Certifying the spin gap of a C₁₂H₁₂ non-Kekulé diradical with one heptagon in the Hubbard model

The molecule is C₁₂H₁₂, with the SMILES [CH2]C(=C)C1=CC=C([CH2])C(=C)C=C1. Its 12 carbons, numbered in that order, have one π orbital each, and the 12 bonds are 1–2–3, 4–5–6–7–8, 9–10, 11–12, 2–4, 4–12, 7–9 and 9–11. The Hamiltonian is H = −t Σ hᵢⱼ + U Σ nᵢ↑nᵢ↓, where hᵢⱼ = Σσ (c†ᵢσ cⱼσ + h.c.) hops along a bond. Here t = 1 and U = 2, so energies are in units of t.

For 12 π electrons in this finite lattice model, E(S) is the lowest energy with total spin S. Which spin lies lowest, and by how much?

Bounds are rounded outwards (lower ones down, upper ones up). Gaps and ratios come from the rounded numbers.

The Hückel levels are −2.262, −1.886, −1.356, −1.135, −0.477, 0 (twice), 0.738, 0.771, 1.385, 2.095 and 2.127, so 12 free electrons leave an open shell, with two in the two orbitals at 0. That level is spanned by |1⟩ − |3⟩ and |1⟩ − |4⟩ + |6⟩ − |8⟩ − |10⟩ + |11⟩. The odd ring on atoms 4, 5, 6, 7, 9, 11 and 12 puts the graph outside Lieb's theorem. The table has the first four of the seven possible spins.

S | multiplets | free electrons | E(S) ≤ (Lanczos vector)
0 | 226,512 | −14.23 | −9.412
1 | 382,239 | −14.23 | −9.522
2 | 196,625 | −13.02 | −8.694
3 | 44,044 | −11.11 | −7.420

The trial states suggest Δ = E(0) − E(1) ≈ 0.110, but a positive lower bound on Δ needs a lower bound on E(0) above −9.522. We minimize ⟨H⟩ over moments for which ⟨A†B⟩ is a positive semidefinite matrix, and verify the dual solution in interval arithmetic. The sector enters as ⟨A†Z⟩ = 0 for Z = Σnᵢ − 12 and the total Sᶻ − S and S⁺, which annihilate a multiplet's top state. Moments are averaged over the four permutations of the atoms that preserve H. Rung 0 draws A and B from 1, cᵢσ, nᵢ, nᵢ↑nᵢ↓, cᵢ↑cᵢ↓ and the spins Sᵢ, and each later rung adds a family, all together with adjoints, spin-rotated images and i ↔ j.

rung | added | moments | seconds | E(0) ≥ | E(1) ≥ | Δ ≥ | Δ ≤
0 | – | 233 and 422 | 0.5 | −14.220 | −14.220 | −4.698 | 4.808
1 | nᵢ↓cᵢ↑ on the 12 atoms | 324 and 604 | 0.7 | −10.264 | −10.037 | −0.742 | 0.625
2 | Sᶻᵢcⱼ↑ + S⁻ᵢcⱼ↓ on the 12 bonds | 642 and 1263 | 3.1 | −9.838 | −9.743 | −0.316 | 0.331
3 | Sᶻᵢcₖ↑ + S⁻ᵢcₖ↓ on the 16 pairs i, k two bonds apart | 1347 and 2808 | 19 | −9.700 | −9.662 | −0.178 | 0.250
4 | c†ᵢσ cⱼσ′ and cᵢσ cⱼσ′ on the 12 bonds | 1661 and 3629 | 30 | −9.696 | −9.658 | −0.174 | 0.246

No rung proves Δ > 0: the last leaves 0.284 between the bounds on E(0), which is 2.6 times the expected gap. The differences of each rung's two lower bounds, −0.227, −0.095, −0.038 and −0.038 from rung 1 on, are only estimates, and rungs 1, 2, 3 and 4 have the sign opposite to the trial states'.

Fixing Sᶻ = 0 alone could never prove this order, since the triplet has such a component too. At rung 2 the bound with no condition on the spin is −9.847, against −9.838 for S = 0.

Some uncertified moments at rung 4, beside the symmetry-averaged trial states', are:

moment | S = 0, optimum | S = 0, trial | S = 1, optimum | S = 1, trial
⟨Sᶻ₁⟩ | 0.000 | 0.000 | 0.311 | 0.322
⟨Sᶻ₂⟩ | 0.000 | 0.000 | −0.071 | −0.081
⟨Sᶻ₄⟩ | 0.000 | 0.000 | 0.110 | 0.145
⟨Sᶻ₅⟩ | 0.000 | 0.000 | −0.031 | −0.060
⟨Sᶻ₆⟩ | 0.000 | 0.000 | 0.106 | 0.133
⟨Sᶻ₇⟩ | 0.000 | 0.000 | −0.017 | −0.029
⟨Sᶻ₈⟩ | 0.000 | 0.000 | 0.112 | 0.103
⟨h₁₂⟩ | 1.161 | 1.247 | 1.168 | 1.176
⟨h₂₄⟩ | 0.830 | 0.582 | 0.812 | 0.796
⟨h₄₅⟩ | 1.054 | 1.125 | 1.042 | 1.030
⟨h₅₆⟩ | 1.322 | 1.264 | 1.332 | 1.358
⟨h₆₇⟩ | 0.947 | 0.941 | 0.932 | 0.892
⟨h₇₈⟩ | 1.392 | 1.426 | 1.392 | 1.460
⟨h₇₉⟩ | 0.724 | 0.672 | 0.731 | 0.686
electrons per orbital at −0.477 | 1.812 | 1.839 | 1.787 | 1.843
electrons per orbital at 0.000 | 1.008 | 1.003 | 1.009 | 0.999
electrons per orbital at 0.738 | 0.123 | 0.131 | 0.130 | 0.119
electrons per orbital at 0.771 | 0.129 | 0.104 | 0.151 | 0.128

For other values of U the first rungs give these lower bounds on Δ.

U | E(1) ≤ | E(0) ≤ | difference | rung 1 | rung 2
1 | −11.646 | −11.577 | 0.069 | −0.358 | −0.150
4 | −6.553 | −6.425 | 0.128 | −1.246 | −0.521
8 | −3.757 | −3.667 | 0.090 | −1.308 | −0.497
16 | −1.958 | −1.908 | 0.050 | −0.890 | −0.301